Lehmann's bounds on two ¹Ag levels of He₂H₂⁴⁺ (R × 5R/4 rectangle, R = 1.5 bohr)

Two electrons move in the continuum around fixed nuclei: He(1), H(1), He(2) and H(2) go round a rectangle, whose side He(1)–H(1) is R and whose side H(1)–He(2) is 5R/4, where R = 1.5. In atomic units Ĥ = h₁ + h₂ + 1/r₁₂, with h = −∇²/2 − 2/r_He(1) − 1/r_H(1) − 2/r_He(2) − 1/r_H(2). Energies omit the nuclear repulsion, 2·2/1.5 + 2·2/1.875 + 1/2.401 + 4/2.401 ≈ 6.882. The point group is C2h, with He(1) at (1.20, 0, 0), H(1) at (0.26, 1.17, 0), He(2) at (−1.20, 0, 0) and H(2) at (−0.26, −1.17, 0). In the sector ¹Ag (totally symmetric), the levels are E₀ ≤ E₁ ≤ …, with each multiplet counted once. Enclose the lowest few together.

Energy bounds are rounded outwards (lower ones and ρ down, upper ones up), and certified gaps are rounded up. The height above E₀ and its percentage come from the printed bounds.

The states of h below −0.92 are counted by the eigenvalues above 1 of its Birman–Schwinger kernel. Expanding that in 2024 Sturmians, with a bound on the rest, shows that eigenvalue number 28 is at most 0.974, so there are only 27: 9×ag + 9×bu + 5×au + 4×bg. Gaussian orbitals |i⟩ approximate those, and 3×bu + 3×ag + 2×bg more allow for correlation. Bounds on their residuals prove h ≥ Σ eᵢ|i⟩⟨i| − 0.92(1 − P), where P projects on all 35. These are the main ones used below, with their radius about the centre of charge, their mean inverse distance from each kind of centre (which shows where they sit) and their e:

orbital | √⟨r²⟩ | ⟨1/r_He(1)⟩ | ⟨1/r_H(1)⟩ | e
1ag | 1.26 | 1.11 | 0.71 | −4.280
1bu | 1.41 | 1.28 | 0.61 | −3.924
2bu | 1.57 | 0.61 | 0.93 | −2.859
2ag | 1.58 | 0.87 | 0.80 | −2.614
3ag | 2.2 | 0.55 | 0.58 | −2.002
4ag | 2.3 | 0.54 | 0.50 | −1.890
5ag | 2.4 | 0.46 | 0.50 | −1.639

Without repulsion a configuration has its bare energy, the sum of its e. A state with an electron outside P is only known to lie above −4.280 − 0.92 = −5.200, a ceiling on every bound from these orbitals. Bazley's projection restores part of the repulsion: by Cauchy–Schwarz, 1/r₁₂ is at least the operator that is (Q r₁₂ Q)⁻¹ on a set Q of configurations and 0 elsewhere, so that replacement lowers every level.

Alone in Q, a configuration is lifted by 1/⟨r₁₂⟩, which is less than its true ⟨1/r₁₂⟩, while the others stay at their bare energies. The lowest few are:

sector | configuration | bare | ⟨r₁₂⟩ | bare + 1/⟨r₁₂⟩ | ⟨1/r₁₂⟩
¹Ag | (1ag)² | −4.280 − 4.280 = −8.560 | 1.616 | −7.94 | 0.848
¹Ag | (1bu)² | −3.924 − 3.924 = −7.848 | 1.752 | −7.28 | 0.897
¹Ag | 1ag 2ag | −4.280 − 2.614 = −6.894 | 1.796 | −6.34 | 0.818
¹Ag | 1bu 2bu | −3.924 − 2.859 = −6.783 | 1.969 | −6.28 | 0.626
¹Ag | 1ag 3ag | −4.280 − 2.002 = −6.282 | 2.302 | −5.85 | 0.605
¹Ag | 1ag 4ag | −4.280 − 1.890 = −6.170 | 2.395 | −5.75 | 0.554
¹Ag | 1ag 5ag | −4.280 − 1.639 = −5.919 | 2.521 | −5.52 | 0.481

That projection supplies a ρ ≤ Eₙ. Take the lowest n Ritz functions ψ of K correlated Gaussians, with upper bounds λ and residuals r = (Ĥ − λ)ψ. If their matrix of (Ĥ − x)(Ĥ − ρ) has k negative eigenvalues, then at least k levels lie between x and ρ, so Eₙ₋ₖ > x. That is Lehmann's bound. Even with half its kinetic energy, h is certified to stay above −6.9. So with T the electrons' kinetic energy and any s > 0, Ĥ + c ≥ (T + s)/2 for c = 13.8 + s/2. Dividing the product by Ĥ + c gives a weighted bound, in which (ρ + c)μ takes the place of ‖r‖² when x is near λ, for a certified μ ≥ 2⟨r|(T + s)⁻¹|r⟩. For comparison, "one by one" estimates the gap from applying that to single functions from the top down, each taking as its ρ the better of the result for the level above and Bazley's bound on it.

¹Ag has 12·13/2 (ag⊗ag) + 12·13/2 (bu⊗bu) + 5·6/2 (au⊗au) + 6·7/2 (bg⊗bg) = 192 configurations. With Q made from the lowest orbitals:

orbitals | size of Q | E₀ ≥ | E₁ ≥ | E₂ ≥
1 | 1 | −7.941 | −7.848 | −6.894
2 | 2 | −7.932 | −7.127 | −6.894
3 | 4 | −7.928 | −7.124 | −6.894
4 | 6 | −7.926 | −7.099 | −6.316
6 | 10 | −7.914 | −7.094 | −6.313
9 | 18 | −7.910 | −7.078 | −6.309
13 | 31 | −7.908 | −7.076 | −6.306
27 | 115 | −7.905 | −7.064 | −6.295
31 | 157 | −7.898 | −7.053 | −6.286
35 | 192 | −7.895 | −7.031 | −6.283

Take n = 2, ρ = −6.283, s = 2 and c = 14.8. In brackets is each Ritz value's gap to its weighted lower bound, with both rounded outwards:

K | λ₀ | λ₁ | seconds
8 | −7.838 (0.449) | −6.919 (1.087) | 0.5
16 | −7.866 (0.131) | −6.957 (0.331) | 1
32 | −7.875 (0.031) | −6.967 (0.086) | 2.4
64 | −7.8770 (0.0053) | −6.969 (0.016) | 6.9
128 | −7.87737 (0.00071) | −6.9701 (0.0022) | 25
256 | −7.877416 (0.000095) | −6.97017 (0.00032) | 110

At K = 256, the certified gaps compare with the estimates from the matrix's diagonal alone:

level | ‖r‖²/(ρ − λ) | unweighted gap | μ(ρ + c)/(ρ − λ) | weighted gap | one by one
E₀ | 0.175/1.594416 ≈ 0.11 | 0.12 | 1.76×10⁻⁵·8.517/1.594416 ≈ 9.4×10⁻⁵ | 0.000095 | 0.00015
E₁ | 0.195/0.68717 ≈ 0.28 | 0.29 | 2.55×10⁻⁵·8.517/0.68717 ≈ 0.00032 | 0.00032 | 0.00032

level | leading configurations (uncertified) | best enclosure | height above E₀
E₀ | (1ag)² 86%, (1bu)² 13% | [−7.877511, −7.877416] | —
E₁ | (1bu)² 77%, (1ag)² 11% | [−6.97049, −6.97017] | [0.906926, 0.907341] (±0.023%)